Bound states of a waveguide link with two leads

· · · · · · A · ·
· · · · · · B · ·
· · · C · · D E ·
· · · F G · H I J
· K L M N O P · ·
Q R S · T · U · ·
↓ · · · · · V → ·

A to V are unit squares. Each arrow continues its row or column to infinity. With hard walls, bound the eigenvalues λₙ of −∇² below the continuum.

Bounds are rounded outwards (lower ones down, upper ones up). Gaps and binding energies come from the printed numbers.

The leads are 1 wide, so the continuum's edge is π² = 9.869604. Cutting off the leads and separating these pieces, with Neumann conditions on all sides that aren't entirely wall, can only lower any level that lies below the edge:

piece | size | hard on | levels/π²
AB | 1×2 | left, right, top | too high: 1 + (1/4)² = 17/16
C | 1×1 | left, right, top | too high: 1 + (1/2)² = 5/4
DH | 1×2 | left | (1/2)² + 0 = 1/4; (1/2)² + (1/2)² = 1/2; too high: (1/2)² + 1 = 5/4
EI | 1×2 | bottom, top | 0 + (1/2)² = 1/4; too high: 0 + 1 = 1
FG | 2×1 | left, right | (1/2)² + 0 = 1/4; too high: 1 + 0 = 1
J | 1×1 | right, bottom, top | too high: (1/2)² + 1 = 5/4
KLRS | 2×2 | bottom, top | 0 + (1/2)² = 1/4; (1/2)² + (1/2)² = 1/2; too high: 0 + 1 = 1
MN | 2×1 | no side | 0 + 0 = 0; (1/2)² + 0 = 1/4; too high: 0 + 1 = 1
O | 1×1 | bottom, top | too high: 0 + 1 = 1
P | 1×1 | right | (1/2)² + 0 = 1/4; too high: (1/2)² + 1 = 5/4
Q | 1×1 | left, top | (1/2)² + (1/2)² = 1/2; too high: (1/2)² + (3/2)² = 5/2
T | 1×1 | left, right, bottom | too high: 1 + (1/2)² = 5/4
U | 1×1 | left, right | too high: 1 + 0 = 1
V | 1×1 | left, bottom | (1/2)² + (1/2)² = 1/2; too high: (1/2)² + (3/2)² = 5/2

With eleven values below 1, at most eleven levels lie there. Hard walls around DEHI (2×2, with 1/2), FGMN (2×2, with 1/2) and KLRS (2×2, with 1/2) prove at least three.

Cut each lead off. A hard wall at the cut raises the levels. A Robin wall with the coefficient κ = √(t − ε), where t is that lead's threshold, can only lower any level that lies below the energy ε. With ε at the edge, finite elements (Lehmann–Goerisch from below, Ritz from above) bracket the count:

lead kept, in widths | Robin levels ≥ | hard levels ≤ | count | time
0 | 3.980, 4.297, 4.502, 7.625, 7.928, 8.220, 8.529, 9.368, 9.776, 10.86 | 3.983, 4.298, 4.545, 7.706, 8.280, 9.135, 9.358, 10.71 | 7 to 9 | 0.8 s
1/2 | 3.981, 4.297, 4.526, 7.683, 8.221, 8.548, 9.021, 9.375, 9.817, 10.84 | 3.983, 4.298, 4.530, 7.694, 8.259, 8.857, 9.349, 9.981 | 7 to 9 | 0.8 s
3/2 | 3.981, 4.297, 4.528, 7.688, 8.242, 8.673, 9.216, 9.393, 9.828, 10.75 | 3.982, 4.298, 4.529, 7.690, 8.246, 8.710, 9.306, 9.472, 10.01 | 8 to 9 | 0.8 s

Putting ε at each level gives the lower bounds below, and trial tails that decay at the rate κ give the upper ones. Binding is the edge minus the upper bound.

n | κ | lower | upper | binding/edge | gap/binding
1 | 2.426 | 3.98166 | 3.98190 | 59.7% | 0.0041%
2 | 2.36 | 4.29741 | 4.29744 | 56.5% | 0.00054%
3 | 2.31 | 4.52811 | 4.52814 | 54.1% | 0.00056%
4 | 1.476 | 7.68914 | 7.68926 | 22.1% | 0.0055%
5 | 1.274 | 8.24399 | 8.24414 | 16.5% | 0.0092%
6 | 1.085 | 8.69096 | 8.69113 | 11.9% | 0.014%
7 | 0.7776 | 9.26446 | 9.26466 | 6.13% | 0.033%
8 | 0.6742 | 9.41464 | 9.41484 | 4.61% | 0.044%
9 | 0.1302 | 9.85222 | 9.85262 | 0.17% | 2.4%

So exactly nine levels lie below the edge, and the hard walls miss one. The maps give the trial probabilities in percent (uncertified), with the sign of ψ, or ± where both signs matter.

n = 1, with under 1% in the leads:
 ·  ·  ·  ·  ·  · <1  ·  ·
 ·  ·  ·  ·  ·  · <1  ·  ·
 ·  ·  · <1  ·  · <1 <1  ·
 ·  ·  · 19 17  · <1 <1 <1
 ·  2  4 23 29  1 <1  ·  ·
<1  2  2  ·  1  · <1  ·  ·
 ·  ·  ·  ·  ·  · <1  ·  ·

n = 2, with under 1% in the leads:
  ·   ·   ·   ·   ·   ·  <1   ·   ·
  ·   ·   ·   ·   ·   ·  +1   ·   ·
  ·   ·   ·  <1   ·   · +24 +21   ·
  ·   ·   ·  <1  <1   · +26 +26  +1
  ·  <1  <1  <1  <1  <1  +1   ·   ·
 <1  <1  <1   ·  <1   ·  <1   ·   ·
  ·   ·   ·   ·   ·   ·  <1   ·   ·

n = 3, with under 1% in the leads:
  ·   ·   ·   ·   ·   ·  <1   ·   ·
  ·   ·   ·   ·   ·   ·  <1   ·   ·
  ·   ·   ·  <1   ·   ·  <1  <1   ·
  ·   ·   ·  −2  −2   ·  <1  <1  <1
  · +21 +23  ±2  −4  <1  <1   ·   ·
 +1 +25 +20   ·  <1   ·  <1   ·   ·
  ·   ·   ·   ·   ·   ·  <1   ·   ·

n = 4, with under 1% in the leads:
  ·   ·   ·   ·   ·   ·  <1   ·   ·
  ·   ·   ·   ·   ·   ·  <1   ·   ·
  ·   ·   ·  −1   ·   ·  −2  −2   ·
  ·   ·   ·  −7  ±1   ·  +7  ±1  <1
  ·  <1  −1  −3 +11 +16 +38   ·   ·
 <1  <1  <1   ·  +2   ·  +7   ·   ·
  ·   ·   ·   ·   ·   ·  +1   ·   ·

n = 5, with 1% in the leads:
  ·   ·   ·   ·   ·   ·  <1   ·   ·
  ·   ·   ·   ·   ·   ·  <1   ·   ·
  ·   ·   ·  −2   ·   ·  +2  +1   ·
  ·   ·   · −15  ±2   ·  −4  <1  <1
  ·  +1  −4  −6 +27  ±4 −16   ·   ·
 +2  +3  <1   ·  +5   ·  −4   ·   ·
  ·   ·   ·   ·   ·   ·  −1   ·   ·

n = 6, with 10% in the leads:
  ·   ·   ·   ·   ·   ·  <1   ·   ·
  ·   ·   ·   ·   ·   ·  <1   ·   ·
  ·   ·   ·  +2   ·   ·  <1  <1   ·
  ·   ·   ·  +8  +4   ·  <1  <1  <1
  ·  ±2 −16  −5  −3  <1  <1   ·   ·
+25 +21  −3   ·  −1   ·  <1   ·   ·
  ·   ·   ·   ·   ·   ·  <1   ·   ·

n = 7, with 20% in the leads:
  ·   ·   ·   ·   ·   ·  +1   ·   ·
  ·   ·   ·   ·   ·   ·  +7   ·   ·
  ·   ·   ·  <1   ·   · +15  ±2   ·
  ·   ·   ·  <1  <1   ·  −3  −9  −2
  ·  <1  <1  <1  <1  <1  ±1   ·   ·
 <1  <1  <1   ·  <1   · +11   ·   ·
  ·   ·   ·   ·   ·   · +29   ·   ·

n = 8, with 14% in the leads:
  ·   ·   ·   ·   ·   ·  −1   ·   ·
  ·   ·   ·   ·   ·   ·  −9   ·   ·
  ·   ·   ·  <1   ·   · −19  ±3   ·
  ·   ·   ·  <1  <1   ·  ±2 +22  +6
  ·  <1  <1  <1  <1  −1  −3   ·   ·
 <1  <1  <1   ·  <1   ·  +4   ·   ·
  ·   ·   ·   ·   ·   · +16   ·   ·

n = 9, with 56% in the leads:
  ·   ·   ·   ·   ·   ·  <1   ·   ·
  ·   ·   ·   ·   ·   ·  <1   ·   ·
  ·   ·   ·  −1   ·   ·  <1  <1   ·
  ·   ·   ·  ±4  −5   ·  <1  <1  <1
  ·  −2  +6 +13  ±1  <1  <1   ·   ·
 +9  ±2  ±1   ·  <1   ·  <1   ·   ·
  ·   ·   ·   ·   ·   ·  <1   ·   ·